Quantum bond vibrations in a C₁₇H₁₃⁺ skeleton with one five-membered ring and two six-membered rings

In a Su–Schrieffer–Heeger model without Coulomb terms, 16 π electrons in all, each of spin ½, move on 17 carbon atoms, bonded along 1–2–3–4–5–6–7–8–4, 3–17–16–15–5, 7–9–10–11–12–13–14–9. The one-electron matrix h has −t on each of the 19 bonds, and each t is the coordinate of its own untruncated oscillator, with the potential (t − 1)²/κ and the quantum ω. In units of an unstrained bond's hopping, κ = 0.8 and ω = 0.05. Enclose the ground energy E, counted from the free oscillators' zero-point energy.

Bounds are rounded outwards (lower ones down, upper ones up), and both terms of a bond's energy are rounded so as to lower it. The tables' gaps come from the printed numbers.

At t = 1, det(x + h) = (x − 1)(x + 1)(x¹⁵ − 18x¹³ + 127x¹¹ − 2x¹⁰ − 450x⁹ + 20x⁸ + 854x⁷ − 72x⁶ − 853x⁵ + 114x⁴ + 404x³ − 76x² − 67x + 16). The occupied Hückel levels are −2.452, −2.112, −1.700, −1.444, −1.151, −1.000, −0.843, −0.542, which before rounding give −22.486. A Lewis structure that doubles 2–3, 4–8, 5–15, 6–7, 9–14, 10–11, 12–13, 16–17, at t = 1.8, gives E ≤ −8·2.8 = −22.4.

At any geometry the electrons' energy is at least −tr|X| − μ, with X = h − μ, and tr|X| ≤ tr(A + XA⁻¹X)/2 for every matrix A > 0. That is quadratic in the t's, so H lies above a set of softened harmonic oscillators. For μ = 0 and a diagonal A, each atom adds −A/2. A bond gains −ct², with c the mean of 1/A on its two atoms, and its ground energy is −c/(1 − κc) + (ω/2)(√(1 − κc) − 1).
A = 2.3, as in McClelland's bound, gives E ≥ −17·1.15 − 19(0.6667 + 0.0049) = −32.3104. Better, take A = 1.7 on the one atom with one bond, 2.2 on the eleven atoms with two bonds and 2.6 on the five atoms with three bonds:
one bond of type 1–2: c = 195/374, 1 − κc = 109/187, energy −0.8945 − 0.006
six bonds of type 2–2: c = 5/11, 1 − κc = 7/11, energy −0.7143 − 0.0051
nine bonds of type 2–3: c = 60/143, 1 − κc = 95/143, energy −0.6316 − 0.0047
three bonds of type 3–3: c = 5/13, 1 − κc = 9/13, energy −0.5556 − 0.0042
So E ≥ −(1·1.7 + 11·2.2 + 5·2.6)/2 − 1·0.9005 − 6·0.7194 − 9·0.6363 − 3·0.5598 = −32.073.

From above, relaxing the bonds to t = 1 + κp, with p the bond order, moves the levels to −3.51, −3.14, −2.51, −2.16, −1.69, −1.54, −1.35, −0.95, at an elastic cost of 5.624. From the unrounded levels, that determinant gives E ≤ −28.052, and mixing in states with one phonon and one electron–hole pair gives E ≤ −28.092 (50 ms). The unrounded levels' HOMO–LUMO gap goes from 0.279 to 0.646. The tables give upper minus lower bound relative to the upper bound's gain over Hückel, here 5.606. The choice A = |X|, with μ at the Fermi level, makes the inequality exact at one geometry. At the relaxed one its diagonal is 1.61, 2.08, 2.21, 2.22, 2.26, 1.69, 2.26, 1.68, 2.30, 1.99, 2.05, 2.01, 2.05, 1.99, 1.93, 2.01, 1.97. The first two rows are worked above, and the last bound is a separate certificate with a full matrix A.
A | E ≥ | gap
a number | −32.3104 | 75%
by number of bonds | −32.073 | 71%
|X| with every t ≈ 1.47 | no bound: the oscillators are unstable | undefined
|X| at the relaxed geometry | no bound: the oscillators are unstable | undefined
optimized (0.5 s) | −28.289 | 3.5%

The optimized A leaves frequencies of 0.06 to 0.81 times ω. Against the determinant it loses 0.237, 20% of that in the potential's minimum and 80% in zero-point energy, while the phonon admixture gains 0.040. Uncertified:
bonds | Hückel p | relaxed t | mean t in the lower bound
1–2 | 0.83 | 1.71 | 1.71
2–3 | 0.49 | 1.33 | 1.32
3–4 | 0.56 | 1.48 | 1.46
3–17 | 0.48 | 1.38 | 1.42
4–5 | 0.51 | 1.39 | 1.37
4–8 | 0.49 | 1.39 | 1.41
5–6 | 0.43 | 1.27 | 1.34
5–15 | 0.66 | 1.58 | 1.53
6–7 | 0.64 | 1.57 | 1.49
7–8 | 0.57 | 1.44 | 1.43
7–9 | 0.38 | 1.25 | 1.29
9–10, 9–14 | 0.62 | 1.50 | 1.49
10–11, 13–14 | 0.68 | 1.54 | 1.54
11–12, 12–13 | 0.66 | 1.53 | 1.52
15–16 | 0.54 | 1.39 | 1.45
16–17 | 0.75 | 1.63 | 1.58

one change | range of relaxed t | E ≥, relaxed A | E ≥, optimized A | E ≤ | gap
ω = 0.03 | as above | unstable | −28.214 | −28.077 | 2.5%
ω = 0.3 | as above | unstable | −29.141 | −28.255 | 15%
ω = 0.5 | as above | unstable | −29.729 | −28.358 | 23%
ω = 1 | as above | unstable | −31.034 | −28.560 | 41%
κ = 0.1 | 1.04 to 1.08 | −23.211 | −23.211 | −23.182 | 4.2%
κ = 0.2 | 1.07 to 1.17 | −23.936 | −23.934 | −23.880 | 3.9%
κ = 0.3 | 1.11 to 1.26 | −24.660 | −24.656 | −24.579 | 3.7%
κ = 1.2 | 1.34 to 2.09 | unstable | −31.261 | −30.928 | 3.9%
κ = 1.5 | 1.37 to 2.37 | unstable | −33.517 | −33.072 | 4.2%